Temple's bound with a proved gap for an 11-site piece of the triangular lattice in the Hubbard model

The sites, with one orbital each, lie on a triangular grid:

 1   2
   3   4   5
 6   7   8   9  10
          11

The 18 nearest-neighbour bonds are 1–2–3–4–5, 6–7–8–9–10, 1–3, 2–4, 3–6, 3–7, 4–7, 4–8, 5–8, 5–9, 8–11 and 9–11. The Hamiltonian is H = −t Σ hᵢⱼ + U Σ nᵢ↑nᵢ↓, where hᵢⱼ = Σσ (c†ᵢσ cⱼσ + h.c.) hops along a bond. Here t = 1 and U = 1, so energies are in units of t.

With seven electrons and total spin 1/2, this finite lattice model has 29,040 multiplets, with energies E₀ ≤ E₁ ≤ …. We bound E₀ from both sides, using only products of the Hamiltonian with vectors.

Bounds are rounded outwards: lower ones (including Temple's ρ) down, and upper ones (the mean energies) up. Differences and percentages come from the printed numbers.

Temple's inequality says that a state with mean energy m and variance σ² gives E₀ ≥ m − σ²/(ρ − m), provided that m < ρ ≤ E₁. It follows from ⟨(H − E₀)(H − ρ)⟩ ≥ 0. A Ritz value for E₁ is an upper bound, so it can't serve as ρ. But the repulsion is positive, so no level Eⱼ falls as U grows, and at U = 0 all are known. The one-electron levels are −3.8055, −2.5021, −1.0673, −0.6988, −0.1896, 0.4032, 0.8052, 1.3871, 1.5931, 1.9360 and 2.1386. Listing their occupations from the lowest up, the free doublets begin:

level | occupations | energy
E₀ | 2221 | −15.4486
E₁ | 2212 | −15.0801
E₂ | 22201 | −14.9394
E₃–E₄ | 22111 | −14.5709
E₅ | 222001 | −14.3466
E₆ | 22021 | −14.2024
E₇ | 22102 | −14.0617

The free E₁ gives ρ = −15.081, but at U = 1 the best trial state has m = −14.418429, which is above it. So start from E₇ ≥ −14.062 and raise U in steps, with the start and the steps planned from the numerical low spectrum up to the final U. Eⱼ ≥ x means that at most j levels lie below x, so finding i of them in a window under x leaves at most j − i below the window, there and at all larger U. Residuals verify each value to 10⁻⁴ (1.2 s in all, without the planning).

U | known | eigenvalues found below that | conclusion
0.1 | E₇ ≥ −14.062 | −14.0887 | E₆ ≥ −14.089
0.2 | E₆ ≥ −14.089 | −14.1206 | E₅ ≥ −14.121
0.4 | E₅ ≥ −14.121 | −14.1274, −14.1945 | E₃ ≥ −14.195
0.7 | E₃ ≥ −14.195 | −14.24194 | E₂ ≥ −14.243
0.8 | E₂ ≥ −14.243 | −14.2781 | E₁ ≥ −14.279

So ρ = −14.279 is valid at U = 1, whereas such a chain from E₅ or E₆ is estimated to end near −14.46 or −14.42. The trial states are Lanczos vectors grown from the free ground doublet, which has Σ⟨nᵢ↑nᵢ↓⟩ = 0.1311 + 0.1609 + 0.1161 + 0.0865 + 0.0558 + 0.1173 + 0.1657 + 0.1033 + 0.1457 + 0.0247 + 0.0318 = 1.1389, and so m ≈ −15.4486 + 1×1.1389. The tridiagonal matrix begins with −14.31, −7.27, −6.50, −4.12, −2.89 on its diagonal and 0.79, 2.72, 3.88, 5.79 beside it. Lehmann's bound is Temple's for the vector of the same Krylov space that makes it highest. Widths are shares of the 0.109 that m gains in all.

Lanczos steps | m ≥ E₀ | σ² | ρ − m | Temple | width | Lehmann | width
0 | −14.3096 | 0.622 | 0.0306 | −34.7 | 18707% | −34.7 | 18707%
1 | −14.396 | 0.0893 | 0.117 | −15.16 | 701% | −15.07 | 618%
2 | −14.4098 | 0.0282 | 0.1308 | −14.63 | 202% | −14.57 | 147%
3 | −14.413 | 0.01434 | 0.134 | −14.53 | 107% | −14.477 | 59%
4 | −14.415 | 0.00854 | 0.136 | −14.478 | 58% | −14.446 | 28%
6 | −14.417 | 0.00343 | 0.138 | −14.442 | 23% | −14.428 | 10%
8 | −14.4177 | 0.00136 | 0.1387 | −14.4276 | 9.1% | −14.4214 | 3.4%
10 | −14.41807 | 0.000888 | 0.13907 | −14.4245 | 5.9% | −14.4198 | 1.6%
12 | −14.41827 | 0.000426 | 0.13927 | −14.4214 | 2.9% | −14.41909 | 0.75%
15 | −14.418389 | 0.000139 | 0.139389 | −14.41939 | 0.92% | −14.41866 | 0.25%
20 | −14.418429 | 0.000015 | 0.139429 | −14.41854 | 0.10% | −14.418464 | 0.032%

Taking E₀ ≈ −14.418429, after two steps the upper bound is off by 0.0086 and Temple's by 0.21. The inequality allows the admixed states to sit at ρ, 0.139 above E₀, while their typical excitation energy σ²/(m − E₀) is 0.0282/0.0086 ≈ 3.3. The numerical E₁ ≈ −14.101 in place of ρ would narrow Temple's last bracket by a factor of 2.28. Temple's last bound is −14.41854, and Lehmann's best gives −14.418464 ≤ E₀ ≤ −14.418429. This doublet is nondegenerate, with the next at least 0.139429 higher.